The scattering length of the potential tanh²(r) sech²(r) in the s wave, bounded by its Born series

In the continuum in three dimensions, H = −∇² + g v(r) (ħ = 1, mass ½), with v(r) = tanh²(r) sech²(r). At zero energy and ℓ = 0 the radial function R approaches 1 − a/r. How tightly do N Born terms confine a at g = −1.9 and g = 80, and what changes with ℓ = 1?

Bounds are rounded outwards (lower ones down, upper ones up), as is the limit on the eigenvalues x, but coefficients in formulas go to the nearest. Percentages, except shares of μ, come from the printed numbers.

In the Born series a = m₀g − m₁g² + m₂g³ − …, each order inserts v and the zero-energy Green function 1/max(r, s) once more. Piecewise Taylor polynomials enclose these nested integrals in 0.4 s:

m₀ = ∫ r² v dr ≈ 0.6074890
m₁ ≈ 0.1786231, m₂ ≈ 0.05518940, m₃ ≈ 0.01713507, m₄ ≈ 0.005323112, m₅ ≈ 0.001653776, m₆ ≈ 0.0005137970

These are moments of a positive measure μ on the eigenvalues x of the Birman–Schwinger kernel K = √v (−∇²)⁻¹ √v, and a = ∫ g dμ/(1 + gx). Here Tr K ≈ 0.39772, which exceeds each x, so 0 < x < 1/2.5. For g > −2.5, Jensen's inequality for dμ shows that 0.607489g/(1 + 0.294035g) is below a for repulsion and above it for attraction. For x dμ it gives a ≤ 0.607489g − 0.178623g²/(1 + 0.308971g). For (1 − 2.5x)dμ, whose mean is (m₁ − 2.5m₂)/(m₀ − 2.5m₁) ≈ 0.252589, it gives a ≥ 0.436688g/(1 + 0.252589g) + 0.170801g/(1 + 2g/5). With m₀m₂ − m₁² ≈ 0.0016208, m₀m₃ − m₁m₂ ≈ 0.00055126 and m₁m₃ − m₂² ≈ 0.000014847, the two-point Gauss rule sharpens the first formula to (0.607489g + 0.0280003g²)/(1 + 0.340127g + 0.00916081g²). Decimals are shown rounded, while these formulas, the Born sums and the bounds use unrounded ones. The tables use such rules for N moments, fixing nodes at the ends of the range as needed (Radau, Lobatto), and gaps are relative to a as found by direct integration.

At g = −1.9 the sector has no bound state, since 1.9 < 2.5:
N | Born sum | lower | upper | gap
1 | −1.154 | −4.81 | −1.15 | 134%
2 | −1.799 | −3.85 | −2.61 | 46%
3 | −2.178 | −2.95 | −2.7157 | 8.6%
4 | −2.401 | −2.742 | −2.72251 | 0.72%
5 | −2.533 | −2.72293 | −2.7226124 | 0.012%
Direct integration (uncertified) gives −2.7226146, so the four-term sum misses by 12% and the Gauss rule by 0.0038%.

At g = 80 the series diverges, its radius being below m₀/m₁ ≈ 3.401:
N | Born sum | lower | upper | gap
1 | 48.60 | 1.47 | 48.6 | 1710%
2 | −1095 | 1.98 | 14.0 | 435%
3 | 27160 | 2.06 | 4.15 | 76%
4 | −674700 | 2.62 | 3.99 | 50%
5 | 1.677×10⁷ | 2.63 | 2.845 | 7.8%
6 | −4.168×10⁸ | 2.750 | 2.840 | 3.3%
7 | 1.036×10¹⁰ | 2.751 | 2.7654 | 0.52%
Direct integration (uncertified) gives 2.7618, so the upper bound has 90% of the slack at N = 4.

With ℓ = 1, R approaches r − a/r²:
m₀ = ∫ r⁴ v dr/3 ≈ 0.8639890
m₁ ≈ 0.03988789, m₂ ≈ 0.002595854, m₃ ≈ 0.0001809393
Now Tr K ≈ 0.13257 and Tr K² ≈ 0.0057889, so 0 < x < 1/13.1. For g > −13.1, 0.440972g/(1 + 0.0172267g) + 0.423017g/(1 + 10g/131) ≤ a ≤ 0.863989g − 0.0398879g²/(1 + 0.0650787g). At g = −1.9 that is −1.80628 ≤ a ≤ −1.80589, around the integrated −1.8061050, a gap of 0.022% instead of 8.6%. The Gauss rule (0.863989g + 0.0300887g²)/(1 + 0.0809925g + 0.000734692g²) gives a ≤ −1.8061017. Numerically, the largest x is 1/13.99 instead of 1/3.219, and its share of μ 57% instead of 94%.